Ground-state bootstrap of two coupled Kerr oscillators with one-photon driving

Bosonic modes a and b have, with no cut-off on the number of quanta,
  H = a†²a² − a†a − 3(a† + a) + b†²b² − 4b†b − 0.25(b† + b) − 0.5(a†b + b†a) + 2(a†b† + ab).
Bound its lowest eigenvalue E₀ on both sides.

Bounds, including derived ones, are rounded outwards (lower ones down, upper ones up). Widths and growth factors come from the printed numbers.

Means are taken in a ground state, averaged over complex conjugation, so they are real. The equations of motion are
  [a, H] = 2a†a² − a + 2b† − 0.5b − 3
  [b, H] = 2b†b² + 2a† − 0.5a − 4b − 0.25
Stationarity, ⟨[O, H]⟩ = 0, gives
  O = a: 2⟨a†a²⟩ − ⟨a⟩ + 1.5⟨b⟩ − 3 = 0
  O = b: 2⟨b†b²⟩ + 1.5⟨a⟩ − 4⟨b⟩ − 0.25 = 0
  O = a²: 4⟨a†a³⟩ − ⟨ab⟩ + 4⟨b†a⟩ − 6⟨a⟩ = 0
  O = a†b: −2⟨a†b†a²⟩ + 2⟨b†²ab⟩ + 2⟨a²⟩ − 0.5⟨a†a⟩ − 3⟨b†a⟩ − 2⟨b²⟩ + 0.5⟨b†b⟩ − 0.25⟨a⟩ + 3⟨b⟩ = 0
  O = ab: 2⟨a†a²b⟩ + 2⟨b†ab²⟩ − 0.5⟨a²⟩ + 2⟨a†a⟩ − 5⟨ab⟩ − 0.5⟨b²⟩ + 2⟨b†b⟩ − 0.25⟨a⟩ − 3⟨b⟩ + 2 = 0
No operator lowers the ground energy, so ⟨O†[H, O]⟩ ≥ 0:
  O = a: −2⟨a†²a²⟩ + ⟨a†a⟩ − 2⟨ab⟩ + 0.5⟨b†a⟩ + 3⟨a⟩ ≥ 0
  O = a†: 2⟨a†²a²⟩ + 3⟨a†a⟩ + 2⟨ab⟩ − 0.5⟨b†a⟩ − 3⟨a⟩ − 1 ≥ 0
  O = b: −2⟨b†²b²⟩ − 2⟨ab⟩ + 0.5⟨b†a⟩ + 4⟨b†b⟩ + 0.25⟨b⟩ ≥ 0
  O = b†: 2⟨b†²b²⟩ + 2⟨ab⟩ − 0.5⟨b†a⟩ − 0.25⟨b⟩ − 4 ≥ 0
  O = a†a: −2⟨ab⟩ + 0.5⟨b†a⟩ + 3⟨a⟩ ≥ 0
  O = a†b: 2⟨a†²b†a²b⟩ − 2⟨a†b†²ab²⟩ − 2⟨a†a²b⟩ + 0.5⟨a†b†a²⟩ + 7⟨a†b†ab⟩ + 2⟨b†ab²⟩ − 0.5⟨b†²ab⟩ − 2⟨b†²b²⟩ + 0.25⟨a†ab⟩ − 3⟨b†ab⟩ − 4⟨ab⟩ + 0.5⟨b†a⟩ + 3⟨b†b⟩ + 0.25⟨b⟩ ≥ 0

For a short certificate, H equals −22.1 + v†Gv, where the positive pivots of G's Gaussian elimination show that it is a sum of squares:
  v = (ab, b†b, a†a, b, a, b†, a†, 1), G = [0.774, 0, 0, −0.607, 0.233, 0, 0, 1.61; 0, 1, −0.387, −0.128, 0.428, 0.128, 0.179, −2.99; 0, −0.387, 1, −0.346, 0.377, 0.113, −0.377, −1.56; −0.607, −0.128, −0.346, 0.84, −0.521, 0, 0.161, 0.54; 0.233, 0.428, 0.377, −0.521, 0.894, 0.229, 0, −2.92; 0, 0.128, 0.113, 0, 0.229, 0.14, 0.021, −0.918; 0, 0.179, −0.377, 0.161, 0, 0.021, 0.226, 0.297; 1.61, −2.99, −1.56, 0.54, −2.92, −0.918, 0.297, 21.734], pivots ≈ 0.77, 1.0, 0.85, 0.16, 0.29, 0.014, 0.014, 0.10
So E₀ ≥ −22.1.

By themselves, squares O†O with O above degree 2 add nothing, since their leading terms can't cancel. They count in the rows that impose both ⟨O†O⟩ ≥ 0 and ⟨O†[H, O]⟩ ≥ 0. The table has the least and greatest ⟨H⟩ that the constraints allow, for all O up to a degree, from exactly checked semidefinite duals. The width between them is relative to 3.32, the best upper bound's gain over the best coherent state, whose energy is about −16.910.

constraints | free moments | lower | upper | width | seconds
squares only | 37 | −20.307 | none | — | 0.03
both, degree 2 | 51 | −20.303 | −13.56 | 2.0 | 0.09
both, degree 3 | 120 | −20.2309 | −19.80 | 0.13 | 1
both, degree 4 | 228 | −20.226489 | −20.2252 | 3.9×10⁻⁴ | 20

A trial state with 30 oscillator states a mode gives E₀ ≤ −20.226470. With constraints left out at degree 3, each bound's distance from the opposite end of the best interval, [−20.226489, −20.226470], grows by the factor in brackets:

restriction | lower | upper
O above degree 2 only annihilates | −20.278 (×12) | −14.79 (×13)
O above degree 2 has at most one creation operator | −20.256 (×6.7) | −17.33 (×6.8)
no O above degree 2 mixes modes | −20.255 (×6.4) | −17.14 (×7.2)
⟨O†[H, O]⟩ ≥ 0 only to degree 2, stationarity kept | −20.240 (×3.1) | −17.80 (×5.7)
⟨O†O⟩ only to degree 2 | −20.282 (×13) | −19.19 (×2.4)

With ⟨H⟩ at most the trial state's energy, the constraints bound other means, beside uncertified values.

mean of | certified at degree 3 | an optimum with squares only
a†a | [2.5745, 2.5776] | 2.59
b†b | [3.166, 3.178] | 3.19
a†²a² | [5.289, 5.303] | 5.29
a† + a | [2.616, 2.631] | 2.58
a†² + a² | [1.817, 1.879] | 1.67
a†b + b†a | [−1.31, −1.20] | −0.96
a†b† + ab | [−5.646, −5.630] | −5.62
a†b†ab | [8.851, 8.881] | 8.89

The best coherent state, rounded to a = 1.2 + i and b = −0.9 + 1.4i, gives E₀ ≤ −16.883. The ratio ⟨a†²a²⟩/⟨a†a⟩² is in [0.7960, 0.8001], so the number distribution is narrower than Poisson's. The covariance of a†a and b†b is positive, in [0.659, 0.731].